A biaxial molecular magnet of spin 17/2 in a field along its easy axis: bounds from sums of squares

A giant spin has the anisotropy D S_z² + E′(S_x² − S_y²), with D = 1 and E′ = −0.2, so that x is its easy axis and z its hard one. The Zeeman field is (15, 0, 0). On the 18 states of S = 17/2, with [S_x, S_y] = iS_z,
H = −0.2 S_x² + 0.2 S_y² + S_z² − 15 S_x.
Bound the lowest eigenvalue E.

After allowing for any numerical error, bounds are rounded outwards (lower ones down, upper ones up). Gaps and percentages come from the printed numbers, unless stated otherwise.

A coherent state along the unit vector n has ⟨S_x²⟩ = 68 n_x² + 4.25, so ⟨H⟩ = −13.6 n_x² + 13.6 n_y² + 68 n_z² − 127.5 n_x + 4.25. At n = (1, 0, 0), E ≤ −136.850. At the unrounded minimum the curvatures of ⟨H⟩/S are 21.40 and 34.20, so harmonic fluctuations would lower its −136.8500 by (√34.20 − √21.40)²/4, to −137.2234 (uncertified). With m the projection on the unrounded best n, the states m = 15/2 and 13/2 lie 27.8 and 54.0 above m = 17/2, and |⟨17/2|H|13/2⟩| ≈ 4.66. Mixing m ≥ 13/2 gives E ≤ −137.2499, m ≥ 9/2 gives E ≤ −137.2573 and m ≥ 1/2 gives E ≤ −137.2574.

Berezin–Lieb. H is an integral over coherent-state projectors, which resolve the identity, of a function found by S_x → 9.5 n_x and S_x² → 9.5·10 n_x² − 4.75. So E is at least that function's minimum on the sphere. The function is −19 n_x² + 19 n_y² + 95 n_z² − 142.5 n_x − 4.75. Adding 90.25 (n² − 1) and completing squares, E ≥ −4.75 − 90.25 − 71.25²/71.25 ≥ −166.250.

Real squares. Adding 1.03 times the Casimir S_x² + S_y² + S_z² = 80.75 gives H + 83.1725 = 0.83 S_x² + 1.23 S_y² + 2.03 S_z² − 15 S_x. Completing each square, E ≥ −83.1725 − 7.5²/0.83 ≥ −150.944. Equality would need the sharp values S_x ≈ 9.04, S_y = 0 and S_z = 0, against ΔS_y ΔS_z ≥ |⟨S_x⟩|/2 ≈ 4.52.

Complex squares are positive too, and bring in the commutators:
A = 0.7931 S_x − 6.729, A†A = 0.62900761 S_x² − 10.6735398 S_x + 45.279441,
B = 1.9931 S_z − 1.542 iS_y, B†B = 2.377764 S_y² + 3.97244761 S_z² − 3.0733602 S_x.
With 0.9931 times the Casimir,
H + 80.192825 = 0.7931 S_x² + 1.1931 S_y² + 1.9931 S_z² − 15 S_x = A†A/0.7931 + B†B/1.9931 + r S_y² − 6.729²/0.7931,
where r = 1.1931 − 1.542²/1.9931 ≈ 0.00010 > 0. So E ≥ −80.192825 − 6.729²/0.7931 ≥ −137.285.

Diagonalization gives E ≤ −137.257442, which is about 0.407 below the best coherent state's −136.8500. Gaps are shares of that 0.407. The ground state's unrounded moments give ⟨A†A/0.7931⟩ ≈ 0.025, ⟨B†B/1.9931⟩ ≈ 0.0017 and ⟨r S_y²⟩ ≈ 0.00055. The harmonic estimate is too high by 8.4%. The best sums of squares of polynomials of degree d in the spin give these bounds, beside the (uncertified) moments of their dual solutions. Each row has its own certificate, which isn't printed, so d = 1 can beat the rounded squares above.
d | operators | E ≥ | gap | ⟨S_x²⟩ | ⟨S_y²⟩ | ⟨S_z²⟩ | ⟨S_x⟩ | time
1 | 4 | −137.283983 | 6.5% | 71.98 | 5.48 | 3.28 | 8.48 | 30 ms
2 | 9 | −137.257443 | 0.00025% | 72.02 | 5.40 | 3.34 | 8.48 | 60 ms
exact | – | −137.257443 | – | 72.02 | 5.40 | 3.34 | 8.48 | –

For other spins, with the linear terms multiplied by S/8.5, the energy, that scale and each method's gap are below. The row S = 17/2 uses the figures above, and the others unrounded ones.
S | E ≤ | scale | Berezin–Lieb | real squares | d = 1 | d = 2
2 | −6.752 | 0.0933 | 7967% | 3314% | 29% | 0.015%
4 | −29.225 | 0.190 | 7397% | 3335% | 14% | ≤0.01%
17/2 | −137.257 | 0.407 | 7123% | 3363% | 6.5% | 0.00025%
17 | −558.417 | 0.818 | 6994% | 3372% | 3.2% | ≤0.01%
34 | −2252.437 | 1.64 | 6934% | 3379% | 1.6% | ≤0.01%